Three lower bounds compared for a quartic potential on the line

(a) A particle on the line has H = −d²/dx² + V with V = 2x⁴ − 2|x|³ + 2|x| (ħ²/2m = 1). E₀ is its lowest energy among odd states. Bound E₀ by a solvable potential, by a factorization and by Temple's inequality.
(b) As in (a), with V = 2x⁴ − 2|x|³ + 9|x|.

Bounds are rounded outwards (lower ones down, upper ones up), and energy variances are rounded up. Gaps, percentages and ratios of misses come from the rounded numbers as printed.

(a) Writing ψ = xf(|x|) makes f a radial function in 3 dimensions, with ∇²f = f″ + 2f′/x and weight x². Below, x stands for |x|.

The harmonic potential V₀ = 49x²/25 has levels eₙ = (7/5)(4n + 3). Since
  V − V₀ = 2x⁴ − 2x³ − 49x²/25 + 2x = x(x − 1)²(2x + 2) + x²/25 ≥ 0
min–max gives E₀ ≥ 21/5.

For real W(x), integrating ‖f′ + Wf‖² by parts gives H = A†A + U, with A = d/dx + W and U = V + div W − W², where div W = W′ + 2W/x (it is enough to treat f that vanish near x = 0). As A†A ≥ 0, E₀ ≥ inf U, and a number lies under U if the difference can be written with no negative term. With W = bx² + a, U = (2 − b²)x⁴ − 2x³ − 2abx² + (4b + 2)x − a² + 2a/x, and inf U is largest near a = 0.604 and b = 1.06. For W = 26x²/25 + 31/50,
  div W = 104x/25 + 31/(25x) and W² = 676x⁴/625 + 806x²/625 + 961/2500
  U = 574x⁴/625 − 2x³ − 806x²/625 + 154x/25 − 961/2500 + 31/(25x)
  x(U − 137/30) = 574x⁵/625 − 2x⁴ − 806x³/625 + 154x²/25 − 37133x/7500 + 31/25 = (x − 4/3)²[(x − 2/3)²(574x/625 + 3559/2500) + (1/4)(x − 1/2)² + 443x/360000 + 103/45000] + 557x³/40000 + 7441x²/270000 ≥ 0
so E₀ ≥ 137/30 > 4.56.

Let E₁ be the next level in this sector. The harmonic potential V₀ = 4x² has levels eₙ = 2(4n + 3). Since
  V − V₀ + 23/8 = 2x⁴ − 2x³ − 4x² + 2x + 23/8 = 2(x² − x/2 − 23/20)² + (1/10)(x − 3/2)² + 1/200 ≥ 0
min–max gives E₁ ≥ 14 − 23/8 = 89/8. If E₁ ≥ ρ, then (H − E₀)(H − ρ) ≥ 0, so a state of mean energy η < ρ and variance σ² gives Temple's bounds η − σ²/(ρ − η) ≤ E₀ ≤ η.

For f = (1 + 3x)φ with φ = e^(−3x), (H − 6)f = (6x⁵ − 4x⁴ − 2x³ + 6x² − 43x + 21)φ. Averaging over the normalized φ², ⟨xⁿ⁺¹⟩/⟨xⁿ⟩ = (n + 3)/6, so ⟨x⟩ = 1/2, ⟨x²⟩ = 1/3, ⟨x³⟩ = 5/18, ⟨x⁴⟩ = 5/18, ⟨x⁵⟩ = 35/108, ⟨x⁶⟩ = 35/81, ⟨x⁷⟩ = 35/54, ⟨x⁸⟩ = 175/162, ⟨x⁹⟩ = 1925/972 and ⟨x¹⁰⟩ = 1925/486. Then
  ‖f‖² = ⟨9x² + 6x + 1⟩ = 3 + 3 + 1 = 7
  (f, (H − 6)f) = ⟨18x⁶ − 6x⁵ − 10x⁴ + 16x³ − 123x² + 20x + 21⟩ = 70/9 − 35/18 − 25/9 + 40/9 − 41 + 10 + 21 = −5/2
  ‖(H − 6)f‖² = ⟨36x¹⁰ − 48x⁹ − 8x⁸ + 88x⁷ − 560x⁶ + 572x⁵ + 40x⁴ − 600x³ + 2101x² − 1806x + 441⟩ = 3850/27 − 7700/81 − 700/81 + 1540/27 − 19600/81 + 5005/27 + 100/9 − 500/3 + 2101/3 − 903 + 441 = 9890/81
so η = 6 + (−5/2)/7 = 79/14 and σ² = (9890/81)/7 − (5/14)² < 17.4. Thus E₀ ≥ 79/14 − 17.4/(89/8 − 79/14) = 53057/21490 > 2.46.

So 4.56 ≤ E₀ ≤ 5.65, a gap of 23% of the height above the bottom of the well. Numerically (uncertified) E₀ ≈ 4.775. On the same scale the lower bounds 4.20, 4.56 and 2.46 miss it by 12%, 4.5% and 48%, and the upper by 18%. Here the factorization comes 0.575/0.215 ≈ 2.7 times closer than the solvable potential.

(b) The isotonic potential V₀ = 144x²/25 − 9/(100x²) has levels eₙ = (12/5)(4n + 14/5). Since
  x²(V − V₀ − 78/25) = 2x⁶ − 2x⁵ − 144x⁴/25 + 9x³ − 78x²/25 + 9/100 = (x − 1/3)²[(x − 7/6)²(2x² + 4x + 268/18045) + (10201/60150)(x − 554/303)²] + (1/5)(x − 19/54)² ≥ 0
min–max gives E₀ ≥ 168/25 + 78/25 = 246/25.

With W = bx + a, U = 2x⁴ − 2x³ − b²x² + (9 − 2ab)x + 3b − a² + 2a/x, and inf U is largest near a = 0.275 and b = 2.17. For W = 53x/25 + 3/10,
  div W = 159/25 + 3/(5x) and W² = 2809x²/625 + 159x/125 + 9/100
  U = 2x⁴ − 2x³ − 2809x²/625 + 966x/125 + 627/100 + 3/(5x)
  x(U − 201/20) = 2x⁵ − 2x⁴ − 2809x³/625 + 966x²/125 − 189x/50 + 3/5 = (x − 1)²[2x(x − 1/2)² + (496/125)(x − 385/992)² + 23/9920] + 4x⁴/125 + 27x³/1250 ≥ 0
so E₀ ≥ 201/20 = 10.05.

The isotonic potential V₀ = 25x²/4 − 5/(36x²) has levels eₙ = (5/2)(4n + 8/3). Since
  x²(V − V₀ − 2) = 2x⁶ − 2x⁵ − 25x⁴/4 + 9x³ − 2x² + 5/36 = (x − 4/3)²[(x − 1/3)²(2x² + 14x/3 + 45/64) + 10991x²/9216 + 233x/3456] + 235x⁴/3072 + 533x³/1728 ≥ 0
min–max gives E₁ ≥ 50/3 + 2 = 56/3.

For f = (1 + 3x)φ with φ = e^(−3x), (H − 11)f = (6x⁵ − 4x⁴ − 2x³ + 27x² − 51x + 16)φ. Averaging over the normalized φ², ⟨xⁿ⁺¹⟩/⟨xⁿ⟩ = (n + 3)/6, so ⟨x⟩ = 1/2, ⟨x²⟩ = 1/3, ⟨x³⟩ = 5/18, ⟨x⁴⟩ = 5/18, ⟨x⁵⟩ = 35/108, ⟨x⁶⟩ = 35/81, ⟨x⁷⟩ = 35/54, ⟨x⁸⟩ = 175/162, ⟨x⁹⟩ = 1925/972 and ⟨x¹⁰⟩ = 1925/486. Then
  ‖f‖² = ⟨9x² + 6x + 1⟩ = 3 + 3 + 1 = 7
  (f, (H − 11)f) = ⟨18x⁶ − 6x⁵ − 10x⁴ + 79x³ − 126x² − 3x + 16⟩ = 70/9 − 35/18 − 25/9 + 395/18 − 42 − 3/2 + 16 = −5/2
  ‖(H − 11)f‖² = ⟨36x¹⁰ − 48x⁹ − 8x⁸ + 340x⁷ − 824x⁶ + 492x⁵ + 805x⁴ − 2818x³ + 3465x² − 1632x + 256⟩ = 3850/27 − 7700/81 − 700/81 + 5950/27 − 28840/81 + 1435/9 + 4025/18 − 7045/9 + 1155 − 816 + 256 = 15955/162
so η = 11 + (−5/2)/7 = 149/14 and σ² = (15955/162)/7 − (5/14)² < 14. Thus E₀ ≥ 149/14 − 14/(56/3 − 149/14) = 41981/4718 > 8.89.

So 10.05 ≤ E₀ ≤ 10.65, a gap of 5.9% of the height above the bottom of the well. Numerically (uncertified) E₀ ≈ 10.225. On the same scale the lower bounds 9.84, 10.05 and 8.89 miss it by 3.8%, 1.7% and 13%, and the upper by 4.2%. Here the factorization comes 0.385/0.175 = 2.2 times closer than the solvable potential.